Critical couplings of the tail 1/r⁶ − 1/r⁹ outside a hard core in two dimensions, from Birman–Schwinger traces

In the continuum in two dimensions, H = −∇² − g v(r) (ħ = 1, mass ½), with v(r) = 1/r⁶ − 1/r⁹ outside a hard core at r = 1, where the wavefunction vanishes. Bound states with |m| = 1 appear at couplings g₁ < g₂ < …. Bound the first two from the sums Tₙ = Σⱼ gⱼ⁻ⁿ, then repeat for |m| = 2 and for |m| = 3.

Bounds are rounded outwards (lower ones down, upper ones up). Percentages come from the printed numbers.

At zero energy the decaying radial function is f/r, with f″ − f′/r = −g v f and f(∞) = 1. It fits the core when the Jost function D(g) = f(1) vanishes. In f = Σ(−g)ⁿfₙ, with f₀ = 1, the step from v fₙ to fₙ₊₁ turns r^(−p) into r^(2−p)/((p − 2)p). With D = Σ(−g)ⁿdₙ:

v f₀ = 1/r⁶ − 1/r⁹
f₁ = 1/(24r⁴) − 1/(63r⁷)
d₁ = 1/24 − 1/63 = 13/504 ≈ 0.02579365
v f₁ = 1/(24r¹⁰) − 29/(504r¹³) + 1/(63r¹⁶)
f₂ = 1/(1920r⁸) − 29/(72072r¹¹) + 1/(14112r¹⁴)
d₂ = 1/1920 − 29/72072 + 1/14112 = 849/4484480 ≈ 0.0001893196
d₃ ≈ 6.476079×10⁻⁷, d₄ ≈ 1.277276×10⁻⁹, d₅ ≈ 1.636924×10⁻¹², d₆ ≈ 1.471874×10⁻¹⁵

Decimals are shown rounded, and later steps use unrounded values. D is the determinant Π(1 − g/gⱼ) of a positive kernel, so T₁ = d₁, T₂ = d₁T₁ − 2d₂, and so on by Newton's identities:

T₂ = 169/254016 − 849/2242240 = 3719/12972960 ≈ 0.0002866732
T₃ = 3719/502951680 − 283/57953280 + 25753961/13255943500800 = 52813/11857622400 ≈ 4.453928×10⁻⁶
T₄ ≈ 1.14883071×10⁻⁷ − 5.4272859×10⁻⁸ + 1.6704172×10⁻⁸ − 5.109106×10⁻⁹ ≈ 7.220528×10⁻⁸
T₅ ≈ 1.180113×10⁻⁹, T₆ ≈ 1.932117×10⁻¹¹

Positivity means Tₙ^(−1/n) < g₁ < Tₙ₋₁/Tₙ. By Bonferroni's inequalities, the first zero of D cut off at order n is a lower bound for odd n and an upper one for even n. A validated node count gives 61.048055 < g₁ < 61.048056, and brackets give each printed bound's relative error, from the middle of that interval.

n | Tₙ^(−1/n) | Tₙ₋₁/Tₙ | zero at order n
1 | 38.7 (37%) | none | 38.7 (37%)
2 | 59.0 (3.4%) | 90.0 (47%) | none
3 | 60.77 (0.46%) | 64.4 (5.5%) | 59.4 (2.7%)
4 | 61.003 (0.074%) | 61.69 (1.1%) | 61.20 (0.25%)
5 | 61.0401 (0.013%) | 61.19 (0.23%) | 61.0398 (0.014%)
6 | 61.0465 (0.0025%) | 61.079 (0.051%) | 61.04840 (0.00056%)

Four traces also define a 2×2 Ritz problem, (T₁ − gT₂)(T₃ − gT₄) = (T₂ − gT₃)², or g² − 679.4939g + 37943.82 = 0. Its roots G₁ ≈ 61.387 and G₂ ≈ 618.11 give g₁ ≤ 61.39, 1.9 times closer than T₃/T₄, and g₂ ≤ 619. Taking G₂⁻⁴ ≈ 6.85×10⁻¹² out of T₄ raises that trace's bound from 61.0039 to g₁ ≥ 61.0053, which removes 3.2% of its error. Taking G₁⁻² ≈ 0.00026537 out of T₂ gives g₂ ≥ 216, which is 19% below the node count's g₂ ≈ 265.66.

For |m| = 2, the divisor is (p − 2)(p + 2):
v f₀ = 1/r⁶ − 1/r⁹
f₁ = 1/(32r⁴) − 1/(77r⁷)
d₁ = 1/32 − 1/77 = 45/2464 ≈ 0.01826299
v f₁ = 1/(32r¹⁰) − 109/(2464r¹³) + 1/(77r¹⁶)
f₂ = 1/(3072r⁸) − 109/(406560r¹¹) + 1/(19404r¹⁴)
d₂ = 1/3072 − 109/406560 + 1/19404 = 29767/273208320 ≈ 0.0001089535
d₃ ≈ 3.215355×10⁻⁷, d₄ ≈ 5.655432×10⁻¹⁰
T₂ = 2025/6071296 − 29767/136604160 = 4513/39029760 ≈ 0.0001156297
T₃ = 4513/2137096192 − 29767/14959673344 + 14805383/15348624850944 ≈ 1.086534×10⁻⁶
T₄ ≈ 1.984336×10⁻⁸ − 1.259826×10⁻⁸ + 5.872199×10⁻⁹ − 2.262173×10⁻⁹ ≈ 1.085513×10⁻⁸
Then g² − 973.1026g + 86749.77 = 0, so 97.97 ≤ g₁ ≤ 99.3 and, from T₂, 265 ≤ g₂ ≤ 874.

For |m| = 3, the divisor is (p − 2)(p + 4):
v f₀ = 1/r⁶ − 1/r⁹
f₁ = 1/(40r⁴) − 1/(91r⁷)
d₁ = 1/40 − 1/91 = 51/3640 ≈ 0.01401099
v f₁ = 1/(40r¹⁰) − 131/(3640r¹³) + 1/(91r¹⁶)
f₂ = 1/(4480r⁸) − 131/(680680r¹¹) + 1/(25480r¹⁴)
d₂ = 1/4480 − 131/680680 + 1/25480 = 5337/76236160 ≈ 0.00007000615
d₃ ≈ 1.809430×10⁻⁷, d₄ ≈ 2.863529×10⁻¹⁰
T₂ = 2601/13249600 − 5337/38118080 = 9963/176976800 ≈ 0.00005629551
T₃ = 29889/37893856000 − 16011/16323507200 + 312857/576345369600 = 34661/98825454000 ≈ 3.507295×10⁻⁷
T₄ ≈ 4.9140669×10⁻⁹ − 3.9410322×10⁻⁹ + 2.5351905×10⁻⁹ − 1.1454114×10⁻⁹ ≈ 2.362814×10⁻⁹
Then g² − 1335.465g + 174407.1 = 0, so 143.43 ≤ g₁ ≤ 146.8 and, from T₂, 318 ≤ g₂ ≤ 1189.

In these two cases node counts give g₁ ≈ 98.149 and 143.95, and g₂ ≈ 339.55 and 422.37, so g₂/g₁ goes from 4.35 to 3.46 and 2.93. Bargmann's 1/T₁ now falls short of g₁ by 44% and 50%, and T₂^(−1/2) by 5.2% and 7.4%. Since 146.8 < 216, the first |m| = 3 level binds before the second |m| = 1 level.